Free energy of the three-state Potts antiferromagnet on the diamond lattice

The infinite diamond lattice has sites A and B in each cell (x,y,z). The bonds are A–B, A–B(−1,0,0), A–B(0,−1,0), A–B(0,0,−1) and their translates, where a bare letter means cell 0. Each site has one of the colours a, b, c, and δᵢⱼ is 1 for equal colours and 0 otherwise. The Boltzmann weight has a factor (1/4)^δᵢⱼ for each bond. Z sums these weights on a box of N sites with free boundaries. Bound p = lim (ln Z)/N, which is −βf per site.

Bounds are rounded outwards (lower ones down, upper ones up), and the gaps between them come from the printed numbers.

Give the states a, b, c independent probabilities (1/17, 1/17, 15/17) on A; (64/129, 64/129, 1/129) on B. By Gibbs–Bogoliubov, p is at least any state's entropy plus its mean log weight, here 0.58846 + 0.13041 ln(1/4), so p ≥ 0.4076.

Order the sites by z, then y, then x, then letter, and write the weight as a product of one factor W per site, which depends on that site and on a few earlier ones, its shield. Summing over the last site turns its W into a number R(shield), and so on backwards, so each site multiplies Z by between min R and max R. Moving a positive factor from some sites in one W to their translates in another leaves p unchanged, and can make R more even. Each site is numbered 0, and its shield 1, 2, … is the first k of its list, but always includes those before the semicolon, with which it interacts.
A: B(−1,0,0), B(0,−1,0), B(0,0,−1); B(1,−1,0), B(0,1,−1), B(1,0,−1), B(1,1,−1), B(2,−1,0)
B: A; B(1,−1,0), B(0,1,−1), B(1,0,−1), B(−1,0,0), B(1,1,−1), B(2,−1,0), B(0,2,−1)
Shield states are listed up to permuting the colours.

With nothing moved, only the sites that interact with site 0 matter.
A: W = (1/4)^(δ₀₁ + δ₀₂ + δ₀₃), so R(aaa) = 1/64 + 2 = 129/64, R(aab) = R(aba) = R(abb) = 1/16 + 1/4 + 1 = 21/16, R(abc) = 3×1/4 = 3/4.
B: W = (1/4)^δ₀₁, and R = 1/4 + 2 = 9/4 always.
Hence 3/4 × 9/4 ≤ e^(2p) ≤ 129/64 × 9/4, and 0.261 ≤ p ≤ 0.756.

At k = 2, move factors from 1,2 of A to 0,2 of B.
A: W = (1/4)^(δ₀₁ + δ₀₂ + δ₀₃) · (2/3)^δ₁₂, so R(aaa) = 1/96 + 2×2/3 = 43/32, R(aab) = 1/24 + 1/6 + 2/3 = 7/8, R(aba) = R(abb) = 1/16 + 1/4 + 1 = 21/16, R(abc) = 3×1/4 = 3/4.
B: W = (1/4)^δ₀₁ · (3/2)^δ₀₂, so R(aa) = 3/8 + 2 = 19/8, R(ab) = 1/4 + 3/2 + 1 = 11/4.
Hence 3/4 × 19/8 ≤ e^(2p) ≤ 43/32 × 11/4, and 0.288 ≤ p ≤ 0.654.

At k = 4, move factors from 1,2 of A to 0,2 of B; 1,3 of A to 0,4 of B; 2,3 of A to 0,3 of B and 1,2 of B to 0,4 of A.
A: W = (1/4)^(δ₀₁ + δ₀₂ + δ₀₃) · (3/4)^(δ₁₂ + δ₁₃ + δ₂₃) · (10/11)^δ₀₄, so R(aaaa) = 0.005993 + 2×0.421875 ≈ 0.8497, R(aaab) = 0.0066 + 0.3835 + 0.4219 = 0.8120, R(aaba) = R(abaa) = R(abbb) = 0.0426 + 0.1875 + 0.7500 = 0.9801, R(aabb) = R(abab) = R(abba) = 0.04688 + 0.17045 + 0.75000 ≈ 0.9673, R(aabc) = R(abac) = R(abbc) = 0.0469 + 0.1875 + 0.6818 = 0.9162, R(abca) = R(abcb) = R(abcc) = 0.2273 + 2×0.2500 = 0.7273.
B: W = (1/4)^δ₀₁ · (4/3)^(δ₀₂ + δ₀₃ + δ₀₄) · (11/10)^δ₁₂, so R(aaaa) = 77/27, R(aaab) = R(aaba) = 55/18, R(aabb) = 154/45, R(aabc) = 33/10, R(abaa) = 4/9 + 4/3 + 1 = 25/9, R(abab) = R(abba) = 28/9, R(abac) = R(abca) = 3, R(abbb) = 1/4 + 64/27 + 1 = 391/108, R(abbc) = R(abcb) = R(abcc) = 121/36.
Hence, rounding outwards, 0.7272 × 25/9 ≤ e^(2p) ≤ 0.9802 × 391/108, and 0.351 ≤ p ≤ 0.634.

Next, arbitrary moved factors are optimized for each side separately, the lower one by a local search. The upper bound is then the Markov entropy decomposition, which replaces the entropy per site by that of a site given its shield. Gaps are relative to Δ = p − 0.1744, the gain over uniformly random states, which is 0.365 at the midpoint of the best bounds.
k | shield states | p ≥ | p ≤ | gap/Δ | time
1 | 6 | 0.448 | 0.756 | 84% | 0.1 s
2 | 7 | 0.449 | 0.649 | 55% | 0.1 s
3 | 10 | 0.449 | 0.649 | 55% | 0.1 s
4 | 28 | 0.493 | 0.586 | 25% | 0.1 s
5 | 82 | 0.497 | 0.581 | 23% | 0.2 s
6 | 244 | 0.503 | 0.574 | 19% | 0.4 s
7 | 730 | 0.504 | 0.574 | 19% | 1 s
8 | 2,188 | 0.504 | 0.574 | 19% | 7 s

Adding B(1,−1,0) for A and B(1,0,−1) for B at k = 4 divides the gap by 2.2, while adding B(2,−1,0) for A and B(0,2,−1) for B at k = 8 doesn't change it to the digits shown. The Bethe approximation, 0.5232, is not excluded by the bounds. At k = 6, the upper bound is 0.756 with nothing moved, no better with one-site factors, 0.586 with pairs and 0.574 with triples, as with all factors.

The local distribution that attains the k = 8 upper bound has, uncertified, ⟨δᵢⱼ⟩ = 0.069, against 0.065 in the product state.